Lower bounds from spin-reflection positivity for a C₁₀H₁₀ non-Kekulé diradical with one square in the Pariser–Parr–Pople model

The molecule is C₁₀H₁₀, with the SMILES [CH2]C(=C)C=C1C(=C)C=C1[CH2]. Its 10 carbons, numbered in that order, have one π orbital each, and the 10 bonds are 1–2–3, 4–5–6–7, 8–9–10, 2–4, 5–9 and 6–8. The Hamiltonian is H = −t Σ hᵢⱼ + U Σ nᵢ↑nᵢ↓ + Σ Vᵢⱼ(nᵢ − 1)(nⱼ − 1), where hᵢⱼ = Σσ (c†ᵢσ cⱼσ + h.c.) hops along a bond. Here t = 2.4 eV and U = 8 eV. The geometry is idealized as flat, with bonds of 1.4 Å, regular rings, radial bonds from the rings and 120° angles in the chains; 1–2–4–5 and 2–4–5–9 are trans. The last sum has each pair of atoms once. At r Å apart, Vᵢⱼ is the screened form U/(2√(1 + 0.6117r²)) rounded to 0.01 eV, which at the shortest distances gives 2.70 eV at 1.40 Å, 2.17 eV at 1.98 Å and 1.89 eV at 2.39 Å.

E(M) is the lowest energy of this finite lattice model with 10 π electrons and Sᶻ = M, that is, with total spin at least M. We certify these energies and the spin gap.

Bounds are rounded outwards (lower ones down, upper ones up), unless marked ≈. Differences and percentages come from the printed numbers.

Atoms 1, 3, 4, 6 and 9 form one sublattice, against five in the other, and we start from half the difference, M = 0. Exchange particles and holes for the down spins, with a sign on one sublattice. A state becomes a 252×252 matrix W, indexed by the occupations a of five up electrons and b of five down holes. H acts as L(W) = TW + WT + D∘W, where T is the spinless hopping, ∘ multiplies entries, and D(a, b) = ½Σᵢⱼ Vᵢⱼ(aᵢ − bᵢ)(aⱼ − bⱼ) with Vᵢᵢ = 8 eV. Moving one electron from atom 1 to 2 costs D = 8 − 2.7 = 5.3 eV. The matrix V has no eigenvalue below 4.57 eV, so the cross term −a·Vb is minus a Gram matrix.

Replacing a Hermitian W by |W| can't raise that term and changes no other, so some lowest state has W₀ ⪰ 0 (Lieb). If W ≻ 0 and L(W) ⪰ eW, then E(0) tr(W₀W) = tr(W₀L(W)) ≥ e tr(W₀W). This matrix form of Barta's bound needs only 252×252 factorizations for 63,504 amplitudes. The Hückel levels are ±5.703, ±4.157, ±2.400, ±1.428 and 0 (twice) eV. W = 1 has L(W) = 2T, so the lowest five give e ≈ 2×(−13.688) = −27.376 eV. The best determinant found gives −15.96184 eV and a converged Lanczos vector −17.39796 eV. Errors below are measured from the latter, as shares of the correlation energy between the two, 1.43612 eV.

The matrix exp(−βT) is a projected spin-density-wave state, and multiplying its entries by exp(−gD), a Jastrow factor, keeps it positive (β and g are in 1/eV). With tr W² = 1 and δ = 10⁻⁷ added to the diagonal, the largest e and the Rayleigh quotient bracket E(0) (a dash is below −100):

β | g = 0 | g = 0.02 | g = 0.05 | g = 0.07 | g = 0.1
0.2 | [−19.6, −14.8] | [−19.9, −14.3] | [−20.6, −13.3] | [−21.0, −12.5] | [−21.6, −11.4]
0.4 | [–, −16.3] | [−49, −16.64] | [−18.7, −16.61] | [−18.7, −16.3] | [−19.4, −15.6]
0.5 | [–, −16.2] | [−73, −16.70] | [−21.4, −16.97] | [−18.30, −16.88] | [−18.9, −16.3]
1 | [–, −15.3] | [–, −16.1] | [−42, −16.89] | [−31, −17.14] | [−25.0, −17.09]
2 | [–, −14.7] | [–, −15.6] | [−69, −16.55] | [−53, −16.89] | [−45, −16.98]
5 | [–, −14.6] | [–, −15.5] | [–, −16.45] | [–, −16.81] | [–, −16.93]

The best lower bound here, at β = 0.5 and g = 0.07, errs by 63%, and the best upper bound, at β = 1 and g = 0.07, by 18%. The latter state's own lower bound is worse than that of W = 1. Lanczos vectors grown from W = 1 needn't be positive, so δ is tuned for their lower bounds.

steps | least eigenvalue of W | δ | E(0) ≥ | error | E(0) ≤ | error
4 | −0.02 | 0.1 | −21.02 | 252% | −15.227 | 151%
8 | −0.01 | 0.03 | −19.08 | 117% | −17.199 | 14%
12 | −0.005 | 0.1 | −20.33 | 204% | −17.373 | 1.7%
16 | −4×10⁻⁴ | 0.003 | −17.76 | 25% | −17.3957 | 0.16%
24 | 10⁻⁶ | 10⁻⁴ | −17.417 | 1.3% | −17.39795 | 0.00070%

After 83 Lanczos steps, W's eigenvalues begin 0.620, 0.619, 0.167, 0.166 and 0.151. With δ = 10⁻⁷ it proves −17.39798 ≤ E(0) ≤ −17.39796 eV, in 0.4 s. Other sectors go the same way.

M | size of W | free electrons | E(M) ≥ | E(M) ≤ | E(M) − E(M − 1)
0 | 252 | −27.376 | −17.3980 | −17.3979 | –
1 | 210 | −27.376 | −17.3346 | −17.3345 | [0.0633, 0.0635]
2 | 120 | −24.520 | −15.7879 | −15.7878 | [1.5466, 1.5468]
3 | 45 | −19.720 | −12.7701 | −12.7700 | [3.0177, 3.0179]
4 | 10 | −11.406 | −7.3758 | −7.3757 | [5.3942, 5.3944]
5 | 1 | 0.000 | 0.0000 | 0.0000 | [7.3757, 7.3758]

So the ground state is a singlet, and the lowest state of higher spin is 0.0633 to 0.0635 eV above it, against 0.000 eV for free electrons.